Slicing a valley into transverse oscillators

(a) A particle in two dimensions has H = −∇² + V with V = x⁴/2 − x² + 9x⁴y² (ħ²/2m = 1). E₀ is its lowest energy. Bound E₀ from below by solving for y at fixed x, and from above by a trial state.
(b) As in (a), with V = x⁴ − x² + 9x⁴y².
(c) As in (a), with V = 4x⁴ − x² + 9x⁴y².

Bounds are rounded outwards (lower ones down, upper ones up). Gaps and percentages come from the rounded numbers as printed.

(a) At fixed x the y oscillator has energy at least 3x². So E₀ is at least the lowest level of a particle on the line, for which now V = x⁴/2 + 2x². Its ground state is even, so work on x > 0. For real W(x), integrating ‖ψ′ + Wψ‖² by parts gives H = A†A + U, with A = d/dx + W and U = V + W′ − W² (W(0) = 0 leaves no boundary term). As A†A ≥ 0, E₀ ≥ inf U, and a number lies under U if the difference can be written with no negative term.

With W = ax, U = x⁴/2 + (2 − a²)x² + a, and inf U is largest near a = 1.53. For W = 3x/2,
  W′ = 3/2 and W² = 9x²/4
  U = x⁴/2 − x²/4 + 3/2
  U − 47/32 = x⁴/2 − x²/4 + 1/32 = (1/2)(x² − 1/4)² ≥ 0
so E₀ ≥ 47/32 > 1.46.

With W = bx² + ax, U = (1/2 − b²)x⁴ − 2abx³ + (2 − a²)x² + 2bx + a, and inf U is largest near a = 1.52 and b = 0.121. For W = x²/6 + 3x/2,
  W′ = x/3 + 3/2 and W² = x⁴/36 + x³/2 + 9x²/4
  U = 17x⁴/36 − x³/2 − x²/4 + x/3 + 3/2
  U − 3/2 = 17x⁴/36 − x³/2 − x²/4 + x/3 = x(x − 1)²(17x/36 + 23/72) + (1/8)x(x − 1/3)² ≥ 0
so E₀ ≥ 3/2 = 1.5.

Upper bound, in the plane. Under ψ², let x and y be independent Gaussians with variances α and β, and means 0. The Gaussian has ⟨H⟩ = 1/(4α) + 1/(4β) + 3α²/2 − α + 27α²β, and α = 1/4 and β = 1/2 give E₀ ≤ 1 + 1/2 − 5/32 + 27/32 = 35/16 < 2.19.

So 1.50 ≤ E₀ ≤ 2.19, a gap of 29% of the zero-point energy (2.36). Numerically (uncertified) E₀ ≈ 1.864. On the same scale the lower bounds 1.46 and 1.50 miss it by 17% and 15%, and the upper by 14%. The problem on the line has its level near 1.565, so slicing causes 82% of the best lower bound's miss.

(b) At fixed x the y oscillator has energy at least 3x². So E₀ is at least the lowest level of a particle on the line, for which now V = x⁴ + 2x².

With W = ax, U = x⁴ + (2 − a²)x² + a, and inf U is largest near a = 1.62. For W = 3x/2,
  W′ = 3/2 and W² = 9x²/4
  U = x⁴ − x²/4 + 3/2
  U − 95/64 = x⁴ − x²/4 + 1/64 = (x² − 1/8)² ≥ 0
so E₀ ≥ 95/64 > 1.48.

With W = bx² + ax, U = (1 − b²)x⁴ − 2abx³ + (2 − a²)x² + 2bx + a, and inf U is largest near a = 1.61 and b = 0.213. For W = x²/5 + 8x/5,
  W′ = 2x/5 + 8/5 and W² = x⁴/25 + 16x³/25 + 64x²/25
  U = 24x⁴/25 − 16x³/25 − 14x²/25 + 2x/5 + 8/5
  U − 8/5 = 24x⁴/25 − 16x³/25 − 14x²/25 + 2x/5 = x(x − 2/3)²(24x/25 + 71/150) + (1/6)x(x − 16/15)² ≥ 0
so E₀ ≥ 8/5 = 1.6.

Upper bound, in the plane. The Gaussian has ⟨H⟩ = 1/(4α) + 1/(4β) + 3α² − α + 27α²β, and α = 1/5 and β = 2/5 give E₀ ≤ 5/4 + 5/8 − 2/25 + 54/125 = 2227/1000 < 2.23.

So 1.60 ≤ E₀ ≤ 2.23, a gap of 28% of the zero-point energy (2.22). Numerically (uncertified) E₀ ≈ 1.968. On the same scale the lower bounds 1.48 and 1.60 miss it by 22% and 17%, and the upper by 12%. The problem on the line has its level near 1.678, so slicing causes 79% of the best lower bound's miss.

(c) At fixed x the y oscillator has energy at least 3x². So E₀ is at least the lowest level of a particle on the line, for which now V = 4x⁴ + 2x².

With W = ax, U = 4x⁴ + (2 − a²)x² + a, and inf U is largest near a = 2.00. For W = 2x,
  W′ = 2 and W² = 4x²
  U = 4x⁴ − 2x² + 2
  U − 7/4 = 4x⁴ − 2x² + 1/4 = 4(x² − 1/4)² ≥ 0
so E₀ ≥ 7/4 = 1.75.

With W = bx² + ax, U = (4 − b²)x⁴ − 2abx³ + (2 − a²)x² + 2bx + a, and inf U is largest near a = 1.96 and b = 0.563. For W = x²/2 + 2x,
  W′ = x + 2 and W² = x⁴/4 + 2x³ + 4x²
  U = 15x⁴/4 − 2x³ − 2x² + x + 2
  U − 17/9 = 15x⁴/4 − 2x³ − 2x² + x + 1/9 = (x − 2/3)²(15x²/4 + 3x + 1/4) + x²/12 ≥ 0
so E₀ ≥ 17/9 > 1.88.

Upper bound, in the plane. The Gaussian has ⟨H⟩ = 1/(4α) + 1/(4β) + 12α² − α + 27α²β, and α = 1/6 and β = 2/3 give E₀ ≤ 3/2 + 3/8 + 1/6 + 1/2 = 61/24 < 2.55.

So 1.88 ≤ E₀ ≤ 2.55, a gap of 28% of the zero-point energy (2.43). Numerically (uncertified) E₀ ≈ 2.367. On the same scale the lower bounds 1.75 and 1.88 miss it by 25% and 20%, and the upper by 7.5%. The problem on the line has its level near 2.108, so slicing causes 53% of the best lower bound's miss.